A lower bound worked in full for triplet SeF⁺ at 2.4 Å, (4e, 4o)

The bond is stretched from 1.68 to 2.4 Å. H is the Coulomb Hamiltonian of 4 electrons in the 4 natural orbitals of a ³A₂ CASSCF/cc-pVDZ solution, with 19 inner orbitals (10 a₁, 1 a₂, 4 b₁, 4 b₂) kept full.

Orbitals (C2v labels; main atomic weights):
1 (a₁): σ; F 2p 53%, Se 4p 45%
2 (b₁), 3 (b₂): Se 4pπ
4 (a₁): σ*; Se 4p 52%, F 2p 46%

With E_pq = Σ_σ a†_pσ a_qσ, and leaving out the constant energy of the nuclei and inner orbitals, H = Σ h_pq E_pq + ½ Σ (pq|rs)(E_pq E_rs − δ_qr E_ps). The integrals below, rounded to whole millihartrees (mEh), define this finite model, whose lower bounds say nothing about the continuum. Those not related to them by permutation symmetry are zero.
h₁₁ = −1822, h₂₂ = −1762, h₃₃ = −1762, h₄₄ = −1694, h₁₄ = 39
(11|11) = 479, (22|22) = 461, (33|33) = 461, (44|44) = 487, (11|22) = 304, (11|33) = 304, (11|44) = 478, (22|33) = 407, (22|44) = 321, (33|44) = 321
(12|12) = 12, (13|13) = 12, (14|14) = 230, (23|23) = 27, (24|24) = 16, (34|34) = 16
(11|14) = 127, (12|24) = −13, (13|34) = −13, (14|22) = −97, (14|33) = −97, (14|44) = 116

Enclose its lowest triplet energy E by a trial state and a certificate short enough to check.

Energy bounds are rounded outwards (lower ones down, upper ones up), and floors on eigenvalues and the certificate's constant are rounded down. Gaps come from the printed energies.

The determinant Φ with occupations |2110⟩ and parallel open spins has E₀ = 2h₁₁ + h₂₂ + h₃₃ + (11|11) + 2(11|22) + 2(11|33) + (22|33) − (12|12) − (13|13) − (23|23) = −5117. These orthogonal functions have its spin:
E₄₁²Φ/2, with coupling to Φ (14|14) = 230, lies −2h₁₁ + 2h₄₄ − (11|11) + (44|44) − 2(11|22) − 2(11|33) + 2(22|44) + 2(33|44) + (12|12) + (13|13) − (24|24) − (34|34) = 324 above it
E₄₂E₂₁Φ, with squared norm 2 and coupling to Φ h₁₄ + (11|14) + (12|24) + (14|22) + (14|33) = −41
E₃₁E₄₃Φ, with squared norm 2 and coupling to Φ −h₁₄ − (11|14) + (12|24) + 2(13|34) − (14|22) − (14|33) = −11
On Φ and these, H − E₀ has the lower triangle [0; 230, 324; −41, 0, 147; −11, 52, −229, 131]. The coefficients 1, −0.53, 0.22, 0.23 give E ≤ −5117 − 197.6961/1.4835 ≤ −5250.26. Full CI, which is numerically exact, gives E ≤ −5250.278, so the correlation energy E₀ − E is 133.278 mEh.

On 4 electrons, H is a sum over pairs of K = (h + h′)/3 + v, where h and h′ act on the pair's two electrons and v is their repulsion. A triplet has on average 2 singlet and 4 triplet pairs. Each costs at least K's lowest eigenvalue for its spin (the D condition). The normalized pair 11 has 2×(−1822)/3 + 479 = −735.7, and 12 has (−1822 − 1762)/3 + 304 ± 12. Here are K's blocks, as rounded lower triangles, each with a floor on its eigenvalues that was proved by exact elimination.
Singlet 11, 14, 22, 33, 44: [−735.7; 198.0, −464.0; 12.0, −18.4, −713.7; 12.0, −18.4, 27.0, −713.7; 230.0, 182.4, 16.0, 16.0, −642.3] ≥ −928.4
Singlet 12, 24: [−878.7; −97.0, −815.0] ≥ −949.0
Singlet 13, 34: [−878.7; −97.0, −815.0] ≥ −949.0
Singlet 23: at least −740.7
Triplet 12, 24: [−902.7; 71.0, −847.0] ≥ −951.2
Triplet 13, 34: [−902.7; 71.0, −847.0] ≥ −951.2
Triplet 14: −924.0
Triplet 23: at least −794.7
So E ≥ −2×949.0 − 4×951.2 = −5702.8, a gap of 340% of the correlation energy.

Holes give the Q condition. The full shell has the Fock elements F₁₁ = −1822 + 479 + 2×304 − 12 + 2×304 − 12 + 2×478 − 230 = 575, F₂₂ = −1762 + 461 + 2×304 − 12 + 2×407 − 27 + 2×321 − 16 = 708, F₃₃ = −1762 + 461 + 2×304 − 12 + 2×407 − 27 + 2×321 − 16 = 708, F₄₄ = −1694 + 487 + 2×478 − 230 + 2×321 − 16 + 2×321 − 16 = 771 and F₁₄ = −80, and the energy tr(h + F) = −4278. Its 4 holes have −F for h and the same repulsion, and form 2 singlet and 4 triplet pairs.
Singlet 11, 14, 22, 33, 44: [95.7; 217.3, 259.3; 12.0, −18.4, −11.0; 12.0, −18.4, 27.0, −11.0; 230.0, 201.8, 16.0, 16.0, −27.0] ≥ −207.1
Singlet 12, 24: [−111.7; −83.3, −156.0] ≥ −220.1
Singlet 13, 34: [−111.7; −83.3, −156.0] ≥ −220.1
Singlet 23: −38.0
Triplet 12, 24: [−135.7; 57.3, −188.0] ≥ −224.9
Triplet 13, 34: [−135.7; 57.3, −188.0] ≥ −224.9
Triplet 14: at least −200.7
Triplet 23: −92.0
So E ≥ −4278 − 2×220.1 − 4×224.9 = −5617.8, a gap of 276%.

Subtracting squares first does better. Let γ_pq = ⟨E_pq⟩ and Γ_pq,rs = Σ_στ ⟨a†_pσ a†_qτ a_sτ a_rσ⟩ = Γ_qp,sr = Γ_rs,pq in a real state, so that ⟨H⟩ = Σ h_pq γ_pq + ½ Σ (pr|qs) Γ_pq,rs. ‖B‖² is ⟨B†B⟩ summed over any spin components, P†_pq = a†_p↑a†_q↓ + a†_q↑a†_p↓ (one term if p = q), and σ_pq = a†_p σ a_q with Pauli's matrices.
s₁ = ‖P†₁₁ + 0.7P†₁₄ + 0.51P†₄₄‖² = 2.2401 − 1.49γ₁₁ − 0.7501γ₄₄ − 2.114γ₁₄ + 0.5Γ₁₁,₁₁ + 0.49Γ₁₄,₁₄ + 0.49Γ₁₄,₄₁ + 0.13005Γ₄₄,₄₄ + 1.4Γ₁₁,₁₄ + 0.51Γ₁₁,₄₄ + 0.714Γ₁₄,₄₄
s₂ = ‖σ₁₄ − 0.52σ₄₁‖² = 0.8112γ₁₁ + 3γ₄₄ − 2.5408Γ₁₄,₁₄ − 1.2704Γ₁₄,₄₁ + 3.12Γ₁₁,₄₄
s₃ = ‖P†₁₄ − 0.54P†₁₁ − 0.31P†₄₄‖² = 2.3877 − 1.2916γ₁₁ − 1.0961γ₄₄ + 1.7γ₁₄ + 0.1458Γ₁₁,₁₁ + Γ₁₄,₁₄ + Γ₁₄,₄₁ + 0.04805Γ₄₄,₄₄ − 1.08Γ₁₁,₁₄ + 0.1674Γ₁₁,₄₄ − 0.62Γ₁₄,₄₄

In ⟨H⟩ − 210.3s₁ − 3.8s₂ − 10.7s₃, these coefficients change:
constant: −2.2401×210.3 − 2.3877×10.7 ≥ −496.65
γ₁₁: −1822 + 1.49×210.3 − 0.8112×3.8 + 1.2916×10.7 ≈ −1497.92
γ₄₄: −1694 + 0.7501×210.3 − 3×3.8 + 1.0961×10.7 ≈ −1535.93
γ₁₄: 78 + 2.114×210.3 − 1.7×10.7 ≈ 504.38
Γ₁₁,₁₁: 239.5 − 0.5×210.3 − 0.1458×10.7 ≈ 132.79
Γ₁₄,₁₄: 478 − 0.49×210.3 + 2.5408×3.8 − 10.7 ≈ 373.91
Γ₁₄,₄₁: 230 − 0.49×210.3 + 1.2704×3.8 − 10.7 ≈ 121.08
Γ₄₄,₄₄: 243.5 − 0.13005×210.3 − 0.04805×10.7 ≈ 215.64
Γ₁₁,₁₄: 254 − 1.4×210.3 + 1.08×10.7 ≈ −28.86
Γ₁₁,₄₄: 230 − 0.51×210.3 − 3.12×3.8 − 0.1674×10.7 ≈ 109.1
Γ₁₄,₄₄: 232 − 0.714×210.3 + 0.62×10.7 ≈ 88.48
Sharing each, unrounded, among its equal moments gives new integrals, and a new K.
Singlet 11, 14, 22, 33, 44: [−733.03; 98.47, −516.29; 12.00, −18.38, −713.67; 12.00, −18.38, 27.00, −713.67; 109.10, 181.45, 16.00, 16.00, −592.68] ≥ −792.76
Singlet 12, 24: [−770.64; −25.94, −762.31] ≥ −792.75
Singlet 13, 34: [−770.64; −25.94, −762.31] ≥ −792.75
Singlet 23: at least −740.67
Triplet 12, 24: [−794.64; −0.06, −794.31] ≥ −794.66
Triplet 13, 34: [−794.64; −0.06, −794.31] ≥ −794.66
Triplet 14: at least −758.46
Triplet 23: at least −794.67
So E ≥ −496.65 − 2×792.76 − 4×794.67 = −5260.85, a gap of 7.9%, and with the short trial state −5260.85 ≤ E ≤ −5250.26.

What each square buys, with the weights optimized afresh each time:
square | E ≥ with those up to it | E ≥ with all but it
s₁ | −5283.8 | −5703
s₂ | −5270.2 | −5271.7
s₃ | −5260.8 | −5270.2

A semidefinite program over all squares of aa, a†a† and a†a (DQG) certifies −5256.69 (a gap of 4.8%, in 0.02 s). Adding T1 and T2′, the sums of two squares of cubic operators whose three-electron terms cancel, gives −5250.279 (exact but for rounding).